Temple's bound for an excited level of H₆⁵⁺ as a trigonal prism

Nuclei 1–3 (charge 1) are at height z = 1.5, 1.8 from the z axis, at azimuths 0°, 120° and 240°; nuclei 4–6 (charge 1) are at height z = −1.5, 1.8 from the z axis, at azimuths 0°, 120° and 240°. They are held fixed. An electron in ℝ³, at distances r₁, …, r₆ from them, has H = −½Δ − 1/r₁ − … − 1/r₆ in atomic units. We enclose the lowest level E that transforms like sin 3φ (φ is the azimuth) under D₃h, about the centroid, from a trial function's mean ⟨H⟩ and variance σ².

Bounds are rounded outwards (lower ones down, upper ones up), and gaps come from the printed numbers. Each basis's ⟨H⟩ and Eckart's numerator are rounded up, and ρ and Eckart's denominator down.

The point group D₃h makes all 6 sites equivalent. The distances, which the sums use unrounded, are
site | to 1 | to 2 | to 3 | to 4 | to 5 | to 6 | others' charge/distance, summed
1 | 0 | 3.12 | 3.12 | 3 | 4.33 | 4.33 | 1.44

All trial functions below have E's symmetry. If ρ is at most the next level of that symmetry, then ⟨(H−E)(H−ρ)⟩ ≥ 0, so E ≥ ⟨H⟩ − σ²/(ρ − ⟨H⟩) once ⟨H⟩ < ρ. Birman–Schwinger with N Sturmian shells on each of the 6 sites and a bounded tail certifies these floors under the first three such levels:
N | lowest | second | third | time
2 | −2.33 | −2.01 | −2.01 | 4 ms
4 | −1.15 | −0.915 | −0.853 | 8 ms
6 | −0.975 | −0.662 | −0.554 | 10 ms
8 | −0.966 | −0.635 | −0.507 | 20 ms
12 | −0.964 | −0.631 | −0.503 | 90 ms
20 | −0.9630 | −0.6301 | −0.5028 | 3.0 s
So take ρ = −0.631.

Now give each site Gaussians with exponents 0.015×2.5ʲ, j = 0–16 for p, 0–7 for d and 2–5 for f, and keep their combinations of that symmetry; the interval integrals take 3.2 s. Temple uses the Ritz vector, and Lehmann's bound is Temple's maximized over the basis, which grows in j or in angular momentum, whichever gives the smaller σ². The split is the percentage of σ² within 0.1 of a site, from 0.1 to 1, and beyond 1 (uncertified).
basis | size | ⟨H⟩ | σ² ≤ | split | Temple | Lehmann | its gap/(−E)
p, j≤4 | 5 | −0.9446 | 0.0174 | <1/30/70 | −1.001 | −0.971 | 2.7%
pd, j≤4 | 15 | −0.96187 | 0.00589 | 1/72/27 | −0.9797 | −0.9650 | 0.33%
pd, j≤6 | 21 | −0.96253 | 0.00131 | 5/32/63 | −0.9665 | −0.9640 | 0.15%
pdf, j≤6 | 33 | −0.962916 | 0.000460 | 15/74/11 | −0.96431 | −0.96370 | 0.081%
pdf, j≤8 | 37 | −0.962922 | 8.02×10⁻⁵ | 27/17/56 | −0.96317 | −0.96312 | 0.021%
pdf, j≤11 | 40 | −0.962922 | 5.35×10⁻⁵ | 2/13/85 | −0.96309 | −0.96305 | 0.013%
pdf, j≤16 | 45 | −0.962922 | 5.32×10⁻⁵ | 1/14/85 | −0.96309 | −0.96305 | 0.013%
In the last row Temple's bound is 5.32×10⁻⁵/0.332 ≈ 0.00016 under ⟨H⟩, and doesn't beat the Sturmian floor −0.9630.

Raising the top exponent from 3.7 to 23 divides σ² by 5.7 and lifts Temple's bound by 0.0011, while the unrounded ⟨H⟩ moves by 6×10⁻⁶. In the row pd, j≤4, Lehmann's vector cuts Temple's error, measured from −0.962922, 8.1-fold although only 49% of it is the wanted state; 51% is the last row's second Ritz state, at −0.630.

Leaving out some of the 45 functions moves the two unrounded bounds as follows:
left out | ⟨H⟩ rises by | Lehmann falls by
j>8 | 6.0×10⁻⁸ | 7.3×10⁻⁵
exponents up to 0.0375 | 4.9×10⁻⁵ | 4.2×10⁻⁵
d | 0.0033 | 0.0021
f | 0.00038 | 0.00062

The second level's floor from N = 2, −2.01, is under E itself and can't serve as ρ. With ρ = −0.915 from N = 4, Temple's last gap would be 0.0011 in place of 0.00016. Lehmann's method with two levels under ρ = −0.503 gives E ≥ −0.96302. Its floor for the second level of this symmetry is no better than the Sturmian one, which, with the second Ritz value, puts that level in [−0.63010, −0.62995], which is [0.33282, 0.33305] above E. By Eckart's inequality, at most (⟨H⟩ − E)/(ρ − E) ≤ 7.8×10⁻⁵/0.332 ≤ 0.00024 of the last Ritz vector's squared norm lies outside the true state. Altogether −0.963 ≤ E ≤ −0.962922.